Relaxation rate of a birth–death process with self-repressed production

A count n = 0, 1, 2, … rises by one at rate b(n) = 20/(n + 2) (self-repressed production) and falls by one at rate d(n) = 0.5n (decay). Bound the generator's gap Δ, with no cut-off on n.

Bounds are rounded outwards (lower ones down, upper ones up), and the constant B in Hardy's inequality is rounded up. Percentages come from the printed bounds.

For any observable f, the differences f(n+1) − f(n) decay under a tridiagonal matrix whose row n is −d(n), a(n) = b(n) + d(n+1), −b(n+1). Constants drop out, so its lowest level is Δ. A positive trial vector with successive ratios v(n) gives Chen's Barta-type bound Δ ≥ inf κ(n), κ = a(n) − d(n)/v(n−1) − b(n+1)v(n).
With v = 1, κ = (n² + 5n + 46)/[2(n + 2)(n + 3)], and runs 23/6, 13/6, 1.5, 7/6, 41/42, 6/7, …. Its infimum is the limit n → ∞, so Δ ≥ 1/2.
With v = 10/9, κ = (9n³ + 135n² + 104n + 3340)/[180(n + 2)(n + 3)], and runs 167/54, 299/180, 52/45, 511/540, 541/630, 209/252, 673/810, 0.85, …. Its least value is at n = 5, so Δ ≥ 209/252.

From π(n+1)/π(n) = b(n)/d(n+1), the equilibrium π runs 0.00019, 0.0037, 0.0249, 0.0830, 0.1660, 0.2213, 0.2107, 0.1505, 0.0836, 0.0372, 0.0135, 0.0041, …, with median 6. Hardy's inequality gives Δ ≥ 1/(4B), where B is the largest product of a tail's probability and the resistance Σ1/(πb) between it and the median. From the unrounded π, the largest on each side are 0.2777 × 3.390 for n ≤ 4 and 0.1397 × 4.888 for n ≥ 8. So Δ ≥ 1/(4 × 0.942) ≥ 0.265.

To force κ ≥ x, take p(n) = b(n+1)v(n) from the pivots p(n) = a(n) − x − b(n)d(n)/p(n−1):
n | b | d | a | p at x = 0.86, rounded down | at 0.87, up
0 | 10 | 0 | 10.5 | 9.64 | 9.63
1 | 20/3 | 0.5 | 23/3 | 6.46 | 6.451
2 | 5 | 1 | 6.5 | 4.866 | 4.855
3 | 4 | 1.5 | 6 | 3.906 | 3.895
4 | 10/3 | 2 | 35/6 | 3.266 | 3.252
5 | 20/7 | 2.5 | 41/7 | 2.81 | 2.791
6 | 2.5 | 3 | 6 | 2.47 | 2.443
7 | 20/9 | 3.5 | 56/9 | 2.213 | 2.169
8 | 2 | 4 | 6.5 | 2.024 | 1.942
9 | 20/11 | 4.5 | 75/11 | 1.915 | 1.736
10 | 5/3 | 5 | 43/6 | 1.955 | 1.497
11 | 20/13 | 5.5 | 98/13 | – | 1.017
12 | 10/7 | 6 | 111/14 | – | −1.369
As p(10) ≥ (5/4)b(11), continue with v = 5/4. Then κ(11 + j) − 0.86 ≥ (5j³ + 172j² + 1659j + 4484)/[50(j + 13)(j + 14)] ≥ 0, so Δ ≥ 0.86. The pivot −1.369 shows that a finite block has a level at or below 0.87, so Δ ≤ 0.87.

The same two tests, with x optimized:
pivots kept | tail v | Δ ≥ | Δ ≤ | width over the best upper bound | seconds
2 | 10/9 | 0.829 | 6.78 | 686% | 0.07
5 | 10/9 | 0.829 | 2.28 | 167% | 0.08
7 | 9/8 | 0.850 | 1.34 | 57% | 0.08
10 | 11/10 | 0.8648 | 0.920 | 6.4% | 0.08
12 | 11/10 | 0.86675 | 0.8732 | 0.74% | 0.08
15 | 11/10 | 0.867074 | 0.867150 | 0.0088% | 0.08
17 | 21/20 | 0.867078 | 0.867081 | <0.001% | 0.08

So 0.867078 ≤ Δ ≤ 0.867081, a width of under 0.001% of the upper bound. Hardy reaches 31% of that bound, and v = 10/9 reaches 96%. The test function n has ⟨b⟩/Var n ≈ 2.795/3.153, about 1.02 times that bound (uncertified).